Casimir bounds for a Heisenberg magnet in a field on an infinite orthogonal-dimer chain

Site i has spin sᵢ and spin vector Sᵢ (ħ = 1). H is the sum of h over all shifts of the site numbers by multiples of 4. Enclose the ground-state energy per cell, e₀, for
  (a) h = 4S₁·S₂ + S₁·S₃ + 2S₂·S₃ + 2S₂·S₄ + S₃·S₄ + S₄·S₅ − 4(S₁ᶻ + S₂ᶻ + S₃ᶻ + S₄ᶻ), with all spins 1
  (b) h = 2S₁·S₂ + 2S₁·S₃ − S₂·S₃ − S₂·S₄ − S₃·S₄ − S₄·S₅ − 5(S₁ᶻ + S₂ᶻ + S₃ᶻ + S₄ᶻ), with spin 2 on site 1; 1 on sites 2, 3 and 4

(a) Giving each term its own lowest eigenvalue, e₀ ≥ −38. Larger blocks can do better, and the addition of angular momenta solves some of them. Translates of a term count as the same term.

If the spins of two groups of sites add up to p ≥ q, the scalar product of their spin vectors is at least −q(p + 1). Two groups of sites whose spins add up to p and q have, at total spin S, a scalar product of at least [S(S+1) − p(p+1) − q(q+1)]/2. When a block's field μ equals one of its allowed values of S, S(S+1)/2 − μS is least there. Allowing single bonds to take shares of the field, write h as the sum of the left sides in
  S₅·S₄ − (S₄ + S₅)ᶻ ≥ (2 − 2·2)/2 − 1 = −2
  2S₁·S₂ ≥ −2·1·2 = −4
  2[S₁·S₂ − (S₁ + S₂)ᶻ] ≥ 2[(2 − 2·2)/2 − 1] = −4
  S₁·S₃ − (S₁ + S₃)ᶻ ≥ −2
  S₂·S₃ ≥ −1·2 = −2
  S₂·S₃ − (S₂ + S₃)ᶻ ≥ −2
  S₂·S₄ ≥ −2
  S₂·S₄ − (S₂ + S₄)ᶻ ≥ −2
  S₃·S₄ − 2(S₃ + S₄)ᶻ ≥ (6 − 2·2)/2 − 4 = −3
The shared terms add up: −1 − 2 − 1 = −4 for S₁ᶻ; −1 − 1 − 1·2 = −4 for S₄ᶻ, S₃ᶻ; 2 + 2 = 4 for S₁·S₂; −2 − 1 − 1 = −4 for S₂ᶻ; 1 + 1 = 2 for S₂·S₃, S₂·S₄. So e₀ ≥ −23.

Allowing stars (a site with some of its neighbours), write h as the sum of the left sides in
  (5/2)[S₁·S₂ − (S₁ + S₂)ᶻ] ≥ (5/2)[(2 − 2·2)/2 − 1] = −5
  S₃·S₄ − (S₃ + S₄)ᶻ ≥ −2
  (3/4)[S₅·(S₄ + S₇) − 2(S₄ + S₅ + S₇)ᶻ] ≥ (3/4)[(6 − 2 − 6)/2 − 4] = −15/4
  (1/4)S₅·(S₄ + S₆ + S₇) ≥ −(1/4)·1·4 = −1
  (3/4)[S₂·(S₃ + S₄) − 2(S₂ + S₃ + S₄)ᶻ] ≥ −15/4
  (5/4)S₂·(S₁ + S₃ + S₄) ≥ −(5/4)·1·4 = −5
Here 5/2 + 1/4 + 5/4 = 4 for S₁·S₂; −5/2 − (3/4)·2 = −4 for S₁ᶻ, S₂ᶻ; −1 − (3/4)·2 − (3/4)·2 = −4 for S₃ᶻ, S₄ᶻ; 3/4 + 1/4 = 1 for S₄·S₅, S₁·S₃; 3/4 + 5/4 = 2 for S₂·S₃, S₂·S₄. So e₀ ≥ −41/2 = −20.5.

Over all pairs of a group with total spin S, Σ Sᵢ·Sⱼ = [S(S+1) − Σ sᵢ(sᵢ+1)]/2. Allowing fully connected groups, write h as the sum of the left sides in
  S₅·S₄ − 2(S₄ + S₅)ᶻ ≥ −3
  2S₁·S₂ ≥ −4
  S₂·(S₁ + S₄) ≥ −1·3 = −3
  S₁·S₂ + S₁·S₃ + S₂·S₃ − 2(S₁ + S₂ + S₃)ᶻ ≥ (6 − 3·2)/2 − 4 = −4
  S₂·S₃ + S₂·S₄ + S₃·S₄ − 2(S₂ + S₃ + S₄)ᶻ ≥ −4
Here −1·2 − 1·2 = −4 for S₁ᶻ, S₄ᶻ, S₂ᶻ, S₃ᶻ; 2 + 1 + 1 = 4 for S₁·S₂; 1 + 1 = 2 for S₂·S₄, S₂·S₃. So e₀ ≥ −18. Allowing bipartite blocks (two groups with every bond between them) gains nothing.

For an upper bound, take the state, repeated every four sites, with
  S₁ + S₄ (spin 2) and S₂ coupled to spin 1 up, with scalar product −3 and ⟨S₁ᶻ⟩ = ⟨S₄ᶻ⟩ = 3/4, ⟨S₂ᶻ⟩ = −1/2
  S₃ᶻ = 1
In a group of sites at its largest spin p, Sᵢ acts as sᵢ/p times the group's spin, and an inner bond gives sᵢsⱼ. The moments follow from a rule: if spins p and q are coupled to total spin S with Sᶻ = S, the first has the mean z component [S(S+1) + p(p+1) − q(q+1)]/(2S + 2). A bond between separate factors of the state gives ⟨Sᵢᶻ⟩⟨Sⱼᶻ⟩. This gives ⟨h⟩ = 4·(−3/2) + 3/4 + 2·(−1/2) + 2·(−3/2) + 3/4 + (3/4)·(3/4) − 4·2 = −255/16 = −15.9375.

Hence −18 ≤ e₀ ≤ −15.9375, a gap of 13% of the trial energy's depth below the spectrum's mean (at 0). A ring of 8 sites gives −16.500 (uncertified).

(b) Term by term, e₀ ≥ −42.

Allowing single bonds to take shares of the field, write h as the sum of the left sides in
  −S₂·S₃ ≥ −1
  (3/2)(−S₂·S₄) ≥ −3/2
  3(−S₃·S₄) ≥ −3
  −S₄·S₅ ≥ −2
  2[S₁·S₂ − 2(S₁ + S₂)ᶻ] ≥ 2[(6 − 6 − 2)/2 − 4] = −10
  (3/2)S₁·S₃ ≥ −(3/2)·1·3 = −9/2
  (1/2)[S₁·S₃ − 2(S₁ + S₃)ᶻ] ≥ (1/2)[(6 − 6 − 2)/2 − 4] = −5/2
  (1/2)[S₂·S₄ − 2(S₂ + S₄)ᶻ] ≥ (1/2)[(6 − 2·2)/2 − 4] = −3/2
  2[S₃·S₄ − 2(S₃ + S₄)ᶻ] ≥ 2[(6 − 2·2)/2 − 4] = −6
Here −3/2 + 1/2 = −1 for S₂·S₄; −3 + 2 = −1 for S₃·S₄; −2·2 − (1/2)·2 = −5 for S₁ᶻ, S₂ᶻ; 3/2 + 1/2 = 2 for S₁·S₃; −(1/2)·2 − 2·2 = −5 for S₃ᶻ, S₄ᶻ. So e₀ ≥ −32.

Allowing stars, write h as the sum of the left sides in
  −S₂·S₃ ≥ −1
  −S₂·S₄ ≥ −1
  −S₃·S₄ ≥ −1
  −S₄·S₅ ≥ −2
  5(−S₄ᶻ) ≥ −5
  S₁·(S₂ + S₃) − 2(S₁ + S₂ + S₃)ᶻ ≥ (6 − 2·6)/2 − 4 = −7
  S₁·(S₂ + S₃) − 3(S₁ + S₂ + S₃)ᶻ ≥ (12 − 2·6)/2 − 9 = −9
Here 1 + 1 = 2 for S₁·S₂, S₁·S₃; −1·2 − 1·3 = −5 for S₁ᶻ, S₂ᶻ, S₃ᶻ. So e₀ ≥ −26. Allowing fully connected groups gains nothing. Allowing bipartite blocks gains nothing.

For an upper bound, take the state, repeated every four sites, with
  S₁ and S₂ + S₃ (spin 2) coupled to spin 3 up, with scalar product 0 and ⟨S₁ᶻ⟩ = 3/2, ⟨S₂ᶻ⟩ = ⟨S₃ᶻ⟩ = 3/4
  S₄ᶻ = 1
This gives ⟨h⟩ = −1 − 3/4 − 3/4 − 3/2 − 5·4 = −24.

Hence −26 ≤ e₀ ≤ −24, a gap of 8.3% of the trial energy's depth below the spectrum's mean (at 0).